Bazley's bounds for two charged anyons with statistics parameter 1/5 in a trap

Two anyons in a plane gain the phase exp(iπα), α = 1/5, on exchange, and their wavefunction vanishes at contact. They have H = ½(p₁² + p₂² + r₁² + r₂²) + V in oscillator units, with V = 2/r at distance r. E is the lowest level with relative angular momentum α and an unexcited centre of mass.

Bounds are rounded outwards (lower ones down, upper ones up). Gaps and other percentages come from the printed numbers.

Write the state as f(r) times the free r^(1/5) exp(−r²/4). On f, H = 11/5 + K + V, and means ⟨…⟩ have the weight r^(7/5) exp(−r²/2). Here Krᵏ = k rᵏ − k(k + 2/5) rᵏ⁻², so Kr² = −24/5 + 2r². ⟨Krᵏ⟩ = 0 and ⟨r⟩ = μ = √2 Γ(17/10)/Γ(6/5) ≈ 1.399535 give ⟨r⁻¹⟩ = (5/7)μ, ⟨r²⟩ = 12/5, ⟨r³⟩ = (17/5)μ, ⟨r⁴⟩ = 264/25 and ⟨r⁵⟩ = (459/25)μ.

K has eigenfunctions f₀ = 1 and f₁ = 1 − (5/12)r², at 0 and 2, and ⟨f₁²⟩ = ⟨1 − (5/6)r² + (25/144)r⁴⟩ = 1 − 2 + 11/6 = 5/6. If P projects on the first n, Schwarz's inequality gives Bazley's V ≥ P(PV⁻¹P)⁻¹P. K plus this smaller operator is an n × n matrix with all other levels untouched, so its levels are lower bounds. V⁻¹ = r/2 needs
⟨f₀|r|f₀⟩ = ⟨r⟩ = μ
⟨f₀|r|f₁⟩ = ⟨r − (5/12)r³⟩ = μ − (17/12)μ = −(5/12)μ
⟨f₁|r|f₁⟩ = ⟨r − (5/6)r³ + (25/144)r⁵⟩ = μ − (17/6)μ + (51/16)μ = (65/48)μ.
Normalized, V⁻¹ ≈ [[0.6998, −0.3194], [−0.3194, 1.137]], which is inverted before rounding.
n = 1 gives the level 2/(μ) ≈ 1.429 < 2, so E − 11/5 ≥ 1.429.
For n = 2, inverting and adding K gives [[1.639, 0.460], [0.460, 3.009]], with lowest eigenvalue 2.324 − √(0.685² + 0.460²) ≈ 1.499 < 4, so E − 11/5 ≥ 1.498.

From above, ⟨1/r − (5/12)r⟩ = (5/7)μ − (5/12)μ = (25/84)μ and ⟨1/r − (5/6)r + (25/144)r³⟩ = (5/7)μ − (5/6)μ + (85/144)μ = (475/1008)μ give the Ritz matrix [[1.9993, 0.9126], [0.9126, 3.5828]], with lowest eigenvalue 2.79105 − √(0.79175² + 0.9126²) ≈ 1.583. Here are the bounds on E − 11/5, with gaps relative to V's shift of this level, about 1.55.
n | lower | upper | gap
1 | 1.429 | 2.000 | 37%
2 | 1.498 | 1.583 | 5.5%
4 | 1.523 | 1.560 | 2.4%
8 | 1.535 | 1.554 | 1.2%
16 | 1.5416 | 1.5511 | 0.61%
32 | 1.5450 | 1.5503 | 0.34%
The last step divides the gap by 0.61/0.34 ≈ 1.8 ≈ 2^0.8, and 87% of the rest is the lower bound's, measured from the middle of the final enclosure. Even functions miss the cusp f′(0)/f(0) = 10/7. Inner projections and Rayleigh–Ritz on 6 powers of r, odd ones included (20 ms), give 1.5496237322 ≤ E − 11/5 ≤ 1.5496237408. Altogether 3.7496237322 ≤ E ≤ 3.7496237408.